Relaxation rate of a kinetically constrained spin chain

In equilibrium the sites of an infinite chain independently hold 0 or 1, with probabilities 2/5 and 3/5. Site i is redrawn at rate 1 in the surroundings 0·01, 0·10, 1·11 and at rate 2 in the surroundings 0·11, 1·01 (the dot is site i), and is frozen otherwise. Bound the generator's gap Δ.

All bounds are rounded outwards (lower ones down, upper ones up). The percentage width comes from the printed bounds, as does the percentage after “at least”, which is rounded down.

Minus the generator is H = Σhᵢ, where hᵢ = g(1 − average over site i), and the rate g depends on the context, which is written with a dot for that site. A site with 11 on its right is always mobile, so that string can spread to free any site, and only constants are invariant.

On 2 free sites (in parentheses) between fixed ones, the slowest blocks of H are
0(00,01,10,11)01: [[3,−3,0,0], [−2,5,0,−3], [0,0,6,−6], [0,−2,−4,6]]/5, characteristic polynomial x(5x − 2)(5x² − 18x + 15), eigenvalues 0, 2/5, (9 − √6)/5, (9 + √6)/5
0(00,01,10,11)10: [[6,−3,−3,0], [−2,8,0,−6], [−2,0,2,0], [0,−4,0,4]]/5, characteristic polynomial x(25x³ − 100x² + 104x − 20), eigenvalues 0, 0.248, 1.34, 2.41
0(01,11)00 (and 1 more with this spectrum): [[3,−3], [−2,2]]/5, eigenvalues 0, 1
1(00,01,10,11)10: [[9,−3,−6,0], [−2,5,0,−3], [−4,0,4,0], [0,−2,0,2]]/5, characteristic polynomial x(25x³ − 100x² + 101x − 20), eigenvalues 0, 0.261, 1.21, 2.53
1(00,01,10,11)11: [[12,−6,−6,0], [−4,7,0,−3], [−4,0,7,−3], [0,−2,−2,4]]/5, characteristic polynomial x(5x − 7)(5x² − 23x + 20), eigenvalues 0, (23 − √129)/10, 7/5, (23 + √129)/10

On 3 free sites, the slowest blocks of H are
0(000,001,010,011,100,101,110,111)01: [[3,−3,0,0,0,0,0,0], [−2,8,0,−3,0,−3,0,0], [0,0,9,−6,0,0,−3,0], [0,−2,−4,12,0,0,0,−6], [0,0,0,0,3,−3,0,0], [0,−2,0,0,−2,4,0,0], [0,0,−2,0,0,0,8,−6], [0,0,0,−4,0,0,−4,8]]/5, eigenvalues 0, 0.138, 0.432, 1.06, 1.50, …
1(000,001,010,011,100,101,110,111)01: [[3,−3,0,0,0,0,0,0], [−2,11,0,−3,0,−6,0,0], [0,0,6,−6,0,0,0,0], [0,−2,−4,9,0,0,0,−3], [0,0,0,0,3,−3,0,0], [0,−4,0,0,−2,6,0,0], [0,0,0,0,0,0,6,−6], [0,0,0,−2,0,0,−4,6]]/5, characteristic polynomial x(5x² − 15x + 6)(625x⁵ − 4375x⁴ + 10425x³ − 10125x² + 3762x − 360), eigenvalues 0, 0.143, (15 − √105)/10, 0.572, 1.09, …
1(000,001,010,011,100,101,110,111)10: [[6,−3,−3,0,0,0,0,0], [−2,14,0,−6,0,−6,0,0], [−2,0,2,0,0,0,0,0], [0,−4,0,7,0,0,0,−3], [0,0,0,0,9,−3,−6,0], [0,−4,0,0,−2,9,0,−3], [0,0,0,0,−4,0,4,0], [0,0,0,−2,0,−2,0,4]]/5, eigenvalues 0, 0.159, 0.262, 1.13, 1.48, …

Upper bounds. A test function Σₓe^(ikx)uₓ gives Δ ≤ f/S, its Dirichlet form over its variance, per site. Below, [w] is 1 where the string w occurs and 0 elsewhere. For u = [000000] at k = 0, f sums probability × rate × |change|² over one direction of each move that contributes: 00000(1→0)01 0.0014746 × 2/5 × 4; 00000(1→0)10 0.0014746 × 2/5 × 1; 00000(1→0)11 0.0022118 × 4/5 × 1; 10000(1→0)01 0.0022118 × 2/5 × 1. S is the Fourier sum of the covariances at all distances, and both come from unrounded values. The best few distinct bounds from each length of string, with k the best multiple of π/2 or π/3 for each u:
u | mean | covariance at distance 0, 1, … | k | S | f | Δ ≤
[0] | 2/5 | 6/25 | 0 | 6/25 | 738/3125 | 123/125
[01] | 6/25 | 114/625, −36/625 | 0 | 42/625 | 234/3125 | 39/35
[11] | 9/25 | 144/625, 54/625 | 0 | 252/625 | 1152/3125 | 32/35
[000] | 8/125 | 936/15625, 336/15625, 96/15625 | 0 | 72/625 | 0.087552 | 19/25
[010] | 12/125 | 0.0868, −144/15625, 216/15625 | π | 2076/15625 | 1476/15625 | 123/173
[0000] | 16/625 | 0.0249, 0.00958, 0.00344, 0.000983 | 0 | 20688/390625 | 2736/78125 | 285/431
[00000] | 32/3125 | 0.0101, 0.00399, 0.00153, 0.000551, … | 0 | 220704/9765625 | 5472/390625 | 75/121
[000000] | 64/15625 | 0.00408, 0.00162, 0.000639, 0.000245, … | 0 | 0.009317 | 0.005603 | 0.602
Optimizing u on 2, 3, 7, 9 sites (2, 4, 64, 256 parameters, 0.3 s) gives Δ ≤ 0.914, 0.577, 0.417, 0.393 at k = 0, 17π/48, 13π/24, 13π/24.

Lower bounds. Let εₘ be the least nonzero level of m consecutive terms with the worst fixed boundary. Terms more than 2 apart commute, so their products are ≥ 0, and ‖h‖ ≤ 2. Squaring the block and adding its translates, as Knabe did, then gives Δ ≥ (mεₘ − 2² × 2)/(m − 2), which no length below makes positive. More flexibly, a semidefinite program makes Σᵢⱼhᵢhⱼ/(m − |i − j|) − γΣhᵢ/m + Y⊗1 − 1⊗Y ≥ 0 on the block, where Y acts on the excited states of m − 1 terms, within each class of strings that they connect. Over all translates Y cancels and only distant products are missing, so H² ≥ γH and Δ ≥ γ.
m | largest matrix | εₘ ≥ | that boundary | unknowns in Y | γ | seconds
3 | 8 | 0.1379 | 0…01 | 33 | fails (≈ −0.37) | 0.02
4 | 16 | 0.0908 | 1…01 | 181 | 0.161 | 0.06
5 | 32 | 0.1454 | 1…01 | 789 | 0.260 | 0.3
6 | 64 | 0.1454 | 1…01 | 3285 | 0.260 | 6
7 | 128 | 0.1454 | 1…01 | – | not run | 0.05
8 | 256 | 0.1454 | 1…01 | – | not run | 0.2

What mattered at m = 5. Each version of that inequality is limited by a worst block state (uncertified), whose products at distance 0, 1, … add up to about the best γ, in units of its energy. With Y = 0 it has 18, 19, 63, ≈0, ≈0% of its energy on successive terms, whereas Y forces equal shares.
version | % of its energy in the leading contexts | products by distance | γ
Y = 0 | 0·10: 63, 1·01: 22, 0·01: 11, 1·11: 4, the rest: <1 | 1.220, −0.603, −0.921, ≈0, ≈0 | none
no products beyond distance 2 | 0·01: 43, 0·10: 26, 0·11: 21, 1·01: 6, the rest: 4 | 1.270, −0.219, −0.919 | 0.132
full | 0·10: 60, 0·01: 13, 1·11: 11, 1·01: 10, the rest: 6 | 1.161, −0.896, −0.004, ≈0, ≈0 | 0.260

So 0.260 ≤ Δ ≤ 0.393, a width of 34% of the upper bound. The level ε₈ ≤ 0.1455, with ≈0, ≈0, ≈0, <1, 1, 33, 56, 10% of its energy on successive terms, lies at least 44% below Δ: the ends put it inside the bulk gap.